Replacing an exponential by a rational function for a Gaussian well in two dimensions

(a) A particle in two dimensions has H = −∇² + V with V = r² − 6e^(−r²) (ħ²/2m = 1). E₀ is its lowest energy. Enclose E₀ using only rational arithmetic for the lower bound.
(b) As in (a), with V = r² − 12e^(−r²).
(c) As in (a), with V = r² − 150e^(−r²).

Bounds are rounded outwards (lower ones down, upper ones up). Gaps and percentages come from the rounded numbers as printed.

(a) The ground state has no node, so work among radial states. Here ∇²ψ = ψ″ + ψ′/r, with weight r.

For real W(r), integrating ‖ψ′ + Wψ‖² by parts gives H = A†A + U, with A = d/dr + W and U = V + div W − W², where div W = W′ + W/r (it is enough to treat ψ that vanish near r = 0). As A†A ≥ 0, E₀ ≥ inf U, and a number lies under U if the difference can be written with no negative term. Cutting the series of e^(r²) makes the well deeper, so V may be replaced by a rational function under it.

With V ≥ r² − 6/(1 + r²) and W = 8r/(r² + 4),
  div W − W² = −64(r + 1)(r − 1)/(r² + 4)²
  (r² + 1)(r² + 4)²(U + 51/25) = r⁸ + 276r⁶/25 − 691r⁴/25 + 424r²/25 + 16/25 = (r² − 6/5)²(r⁴ + 338r²/27 + 4/9) + 622r⁶/675 + 13r⁴/25 ≥ 0
so E₀ ≥ −51/25 = −2.04.

With V ≥ r² − 6/(1 + r² + r⁴/2) and W = 87r/(10(r² + 4)),
  div W − W² = −87(87r² − 80)/(100(r² + 4)²)
  (r² + 4)²(r⁴ + 2r² + 2)(U + 33/20) = r¹⁰ + 233r⁸/20 − 2519r⁶/100 + 258r⁴/25 + 151r²/50 = r⁴(r² − 1)²(r² + 273/20) + (111/100)r²(r² − 3/2)² + 209r²/400 ≥ 0
so E₀ ≥ −33/20 = −1.65.

With V ≥ r² − 6/(1 + r² + r⁴/2 + r⁶/6) and W = 71r/(8(r² + 4)),
  div W − W² = −71(71r² − 64)/(64(r² + 4)²)
  (r² + 4)²(r⁶ + 3r⁴ + 6r² + 6)(U + 159/100) = r¹² + 1259r¹⁰/100 − 24441r⁸/1600 + 15749r⁶/1600 + 8469r⁴/800 − 7707r²/800 + 66/25 = (r² − 1/2)²[(r² − 1)²(r⁴ + 1559r²/100 + 264/25) + 5659r⁴/320 + 1847r²/200] + 161r⁶/200 + 26977r⁴/6400 ≥ 0
so E₀ ≥ −159/100 = −1.59.

Upper bound. With the true V, ψ = e^(−ar²/2) has ⟨H⟩ = a + 1/a − 6(a/(a + 1)), least near a = 1.89. For a = 2, E₀ ≤ 2 + 1/2 − 6(2/3) = −3/2 = −1.5.

So −1.590 ≤ E₀ ≤ −1.500, a gap of 4.8% of the kinetic energy (1.87). Numerically (uncertified) E₀ ≈ −1.5240. On the same scale the lower bounds −2.040, −1.650 and −1.590 miss it by 28%, 6.7% and 3.5%, and the upper by 1.3%.

(b) With V ≥ r² − 12/(1 + r²) and W = 11r/(r² + 4),
  div W − W² = −11(11r² − 8)/(r² + 4)²
  (r² + 1)(r² + 4)²(U + 13/2) = r⁸ + 31r⁶/2 − 101r⁴/2 + 43r² = r²(r² − 3/2)²(r² + 37/2) + 11r⁴/4 + 11r²/8 ≥ 0
so E₀ ≥ −13/2 = −6.5.

With V ≥ r² − 12/(1 + r² + r⁴/2) and W = 97r/(8(r² + 4)),
  div W − W² = −97(97r² − 64)/(64(r² + 4)²)
  (r² + 4)²(r⁴ + 2r² + 2)(U + 95/16) = r¹⁰ + 255r⁸/16 − 3433r⁶/64 + 923r⁴/32 + 799r²/32 = r²(r² − 5/3)²(r⁴ + 925r²/48 + 1501/192) + 593r⁴/432 + 5621r²/1728 ≥ 0
so E₀ ≥ −95/16 > −5.938.

With V ≥ r² − 12/(1 + r² + r⁴/2 + r⁶/6) and W = 249r/(20(r² + 4)),
  div W − W² = −249(249r² − 160)/(400(r² + 4)²)
  (r² + 4)²(r⁶ + 3r⁴ + 6r² + 6)(U + 231/40) = r¹² + 671r¹⁰/40 − 18191r⁸/400 + 897r⁶/400 + 5967r⁴/200 + 3837r²/200 = r²(r² − 5/3)²(r⁶ + 2413r⁴/120 + 7509r²/400 + 34533/5000) + 554693r⁶/270000 + 4267r⁴/6000 ≥ 0
so E₀ ≥ −231/40 = −5.775.

Upper bound. With the true V, ψ = e^(−ar²/2) has ⟨H⟩ = a + 1/a − 12(a/(a + 1)), least near a = 2.72. For a = 8/3, E₀ ≤ 8/3 + 3/8 − 12(8/11) = −1501/264 < −5.685.

So −5.775 ≤ E₀ ≤ −5.685, a gap of 3.3% of the kinetic energy (2.69). Numerically (uncertified) E₀ ≈ −5.7107. On the same scale the lower bounds −6.500, −5.938 and −5.775 miss it by 29%, 8.4% and 2.4%, and the upper by 0.96%.

(c) With V ≥ r² − 150/(1 + r²) and W = 68r/(3(r² + 2)),
  div W − W² = −272(17r² − 3)/(9(r² + 2)²)
  (r² + 1)(r² + 2)²(U + 637/5) = r⁸ + 662r⁶/5 − 169r⁴/9 + 4r²/45 + 4/15 = (r² − 1/6)²(r⁴ + 592r²/5 + 48/5) + 43r⁶/3 + 1991r⁴/180 ≥ 0
so E₀ ≥ −637/5 = −127.4.

With V ≥ r² − 150/(1 + r² + r⁴/2) and W = 47r/(2(r² + 2)),
  div W − W² = −47(47r² − 8)/(4(r² + 2)²)
  (r² + 2)²(r⁴ + 2r² + 2)(U + 2031/16) = r¹⁰ + 2127r⁸/16 + 1787r⁶/8 + 3861r⁴/8 − 155r²/2 + 7/2 = (24025/56)(r² − 14/155)² + r¹⁰ + 2127r⁸/16 + 1787r⁶/8 + 1501r⁴/28 ≥ 0
so E₀ ≥ −2031/16 > −126.938.

Upper bound. With the true V, ψ = e^(−ar²/2) has ⟨H⟩ = a + 1/a − 150(a/(a + 1)), least near a = 11.3. For a = 11, E₀ ≤ 11 + 1/11 − 150(11/12) = −2781/22 < −126.409.

So −126.938 ≤ E₀ ≤ −126.409, a gap of 4.7% of the kinetic energy (11.3). Numerically (uncertified) E₀ ≈ −126.4266. On the same scale the lower bounds −127.400 and −126.938 miss it by 8.6% and 4.5%, and the upper by 0.16%.